A correlation in the repulsive lattice gas on the star (3.12.12) lattice

The infinite star (3.12.12) lattice has sites A to F in each cell (x,y). The bonds are A–B, A–C, A–F(0,−1), B–C, B–E(−1,0), C–D, D–E, D–F, E–F and their translates, where a bare letter means cell 0. Each site holds n = 0 or 1 particles. The Boltzmann weight has a factor (1/10)^(nᵢnⱼ) for each bond and (3/2)^nᵢ for each site. Bound ⟨nᵢnⱼ⟩ on sites B and F(0,−1), averaged over the lattice's symmetries, in any periodic Gibbs state.

Bounds are rounded outwards (lower ones down, upper ones up), and the gaps between them come from the printed numbers.

Averaging over lattice symmetries keeps a state Gibbs. In a Gibbs state any finite set of free sites has Boltzmann probabilities given its boundary (the Dobrushin–Lanford–Ruelle equations), but the boundary's distribution is unknown. So any quantity's average lies between its least and greatest conditional mean, and terms that average to zero by symmetry may be added to it first. The tables give these conditional means, with one boundary state for each distinct row of means, and in each ⟨X⟩ is the wanted average.

Let site 0 = A be free, with the boundary 1 = B, 2 = C, 3 = F(0,−1). Take X = (n₁n₃ + n₂n₃)/2, Y = n₀ and V = n₃. By symmetry ⟨Y⟩ = ⟨V⟩.
boundary | odds 0:1 | X | Y | V | X + (5/8)(Y − V)
000 | 2:3 | 0 | 3/5 | 0 | 0.375
001 | 20:3 | 0 | 3/23 | 1 | −0.543
010 | 20:3 | 0 | 3/23 | 0 | 0.082
011 | 200:3 | 1/2 | 3/203 | 1 | −0.116
110 | 200:3 | 0 | 3/203 | 0 | 0.009
111 | 2000:3 | 1 | 3/2003 | 1 | 753/2003
X is least at 000, 001 and two other rows, so ⟨X⟩ ≥ 0. X + (5/8)(Y − V) is greatest at 111, so ⟨X⟩ ≤ 753/2003.

Let sites 0 = F(0,−1) and 1 = A be free, with the boundary 2 = D(0,−1), 3 = E(0,−1), 4 = B, 5 = C. Take X = (n₀n₄ + n₀n₅ + n₁n₂ + n₁n₃)/4, Y = (n₀n₂ + n₀n₃ + n₁n₄ + n₁n₅)/4 and V = (n₂n₃ + n₄n₅)/2. By symmetry ⟨Y⟩ = ⟨V⟩.
boundary | odds 00:01:10:11 | X | Y | V | X − (Y − V) | X + (1/3)(Y − V)
0000 | 40:60:60:9 | 0 | 0 | 0 | 0 | 0
0001 | 400:60:600:9 | 609/4276 | 69/4276 | 0 | 0.126 | 158/1069
0011 | 4000:60:6000:9 | 0.2984 | 0.0034 | 1/2 | 0.795 | 0.133
0101 | 4000:600:600:9 | 609/10418 | 609/10418 | 0 | 0 | 0.078
0111 | 40000:600:6000:9 | 0.068 | 0.039 | 1/2 | 0.529 | −0.086
1111 | 400000:6000:6000:9 | 0.0146 | 0.0146 | 1 | 1.000 | −0.314
X − (Y − V) is least at 0000 and 0101, so ⟨X⟩ ≥ 0. X + (1/3)(Y − V) is greatest at 0001, so ⟨X⟩ ≤ 158/1069.

Let sites 0 = A, 1 = B and 2 = C be free, with the boundary 3 = F(0,−1), 4 = E(−1,0), 5 = D. Take X = (n₀n₄ + n₀n₅ + n₁n₃ + n₁n₅ + n₂n₃ + n₂n₄)/6, Y = (n₀ + n₁ + n₂)/3 and V = (n₃ + n₄ + n₅)/3. By symmetry ⟨Y⟩ = ⟨V⟩.
boundary | X | Y | V | X + (2/23)(Y − V) | X + (5/14)(Y − V)
000 | 0 | 0.316163 | 0 | 0.02749 | 0.11292
001 | 0.132 | 0.278 | 1/3 | 0.127 | 0.112
011 | 0.2013 | 0.2218 | 2/3 | 0.163 | 0.042
111 | 0.106 | 0.106 | 1 | 0.028 | −0.213
X + (2/23)(Y − V) is least at 000, so ⟨X⟩ ≥ 0.0274. X + (5/14)(Y − V) is greatest at 000, so ⟨X⟩ ≤ 0.1130.

Let sites 0 = E(−1,0), 1 = A and 2 = B be free, with the boundary 3 = D(−1,0), 4 = F(−1,0), 5 = C, 6 = F(0,−1). Take X = n₀n₁, Y = (n₀n₅ + n₂n₃ + n₂n₄ + n₂n₆ + n₅n₆)/5, V = n₁n₂ and W = n₁n₅. By symmetry ⟨X⟩ = ⟨Y⟩ and ⟨V⟩ = ⟨W⟩.
boundary | X | Y | V | W | X − (3/4)(X − Y) − (1/5)(V − W) | X − (5/12)(X − Y) − (5/11)(V − W)
0000 | 261/941 | 0 | 0.03143 | 0 | 0.063 | 0.14751
0001 | 0.049 | 0.076 | 9/1609 | 0 | 0.068 | 0.058
0010 | 0.074 | 0.115 | 9/10609 | 0.124 | 0.129 | 0.147
0011 | 0.008 | 0.327 | 0.0001 | 0.014 | 0.250 | 0.147
0100 | 0.0494 | 0.0757 | 0.0494 | 0 | 0.0592 | 0.038
0101 | 0.008 | 0.216 | 0.008 | 0 | 0.162 | 0.091
0110 | 0.0153 | 0.0446 | 0.0015 | 0.1183 | 0.061 | 0.081
0111 | 0.0017 | 0.2696 | 9/52009 | 0.0132 | 0.205 | 0.119
1100 | 0.0054 | 0.1620 | 0.0528 | 0 | 0.112 | 0.047
1101 | 9/10609 | 0.3398 | 0.0084 | 0 | 0.253 | 0.138
1110 | 0.002 | 0.049 | 0.002 | 0.117 | 0.060 | 0.074
1111 | 0.0002 | 0.279 | 0.0002 | 0.013 | 0.212 | 0.122
X − (3/4)(X − Y) − (1/5)(V − W) is least at 0100, so ⟨X⟩ ≥ 0.0592. X − (5/12)(X − Y) − (5/11)(V − W) is greatest at 0000, so ⟨X⟩ ≤ 0.1476.

Using every such identity gives a linear program for the boundary states' probabilities. Each row below adds one set of free sites, which replaces any that it contains. Gaps are relative to |⟨nᵢnⱼ⟩|, which is 0.0954 at the last row's midpoint.
region added | unknowns | ⟨nᵢnⱼ⟩ ≥ | ⟨nᵢnⱼ⟩ ≤ | gap | time
each single site | 6 | 0.000 | 0.159 | 167% | <0.01 s
A, B | 6 | 0.027 | 0.113 | 90% | <0.01 s
F(0,−1), A | 13 | 0.027 | 0.112 | 89% | <0.01 s
A, B, C | 11 | 0.027 | 0.111 | 88% | <0.01 s
E(−1,0), A, B | 20 | 0.081 | 0.108 | 28% | 0.02 s
A, B, C, D | 10 | 0.087 | 0.108 | 22% | <0.01 s
D(−1,0), E(−1,0), A, B, C | 16 | 0.0897 | 0.0981 | 8.8% | 0.02 s
D(−1,0), E(−1,0), F(−1,0), A, B, C | 7 | 0.0897 | 0.0981 | 8.8% | <0.01 s
D(0,−1), E(0,−1), F(0,−1), A(1,−1), B(1,−1), A, B | 27 | 0.0905 | 0.0972 | 7.0% | 0.03 s
D(0,−1), E(0,−1), F(0,−1), A(1,−1), B(1,−1), A, B, C | 32 | 0.0943 | 0.0965 | 2.3% | 0.1 s

In row 10, the range is [0.0578, 0.2211] from one region and its own symmetries alone, [0.0938, 0.0966] with identities between single sites and [0.0943, 0.0965] with those between pairs. With the weight (1/10)^(nᵢnⱼ) changed to w^(nᵢnⱼ), row 10 gives [0.0880, 0.0907] at w = 1/20, [0.1034, 0.1050] at w = 1/6 and [0.1160, 0.1171] at w = 1/4.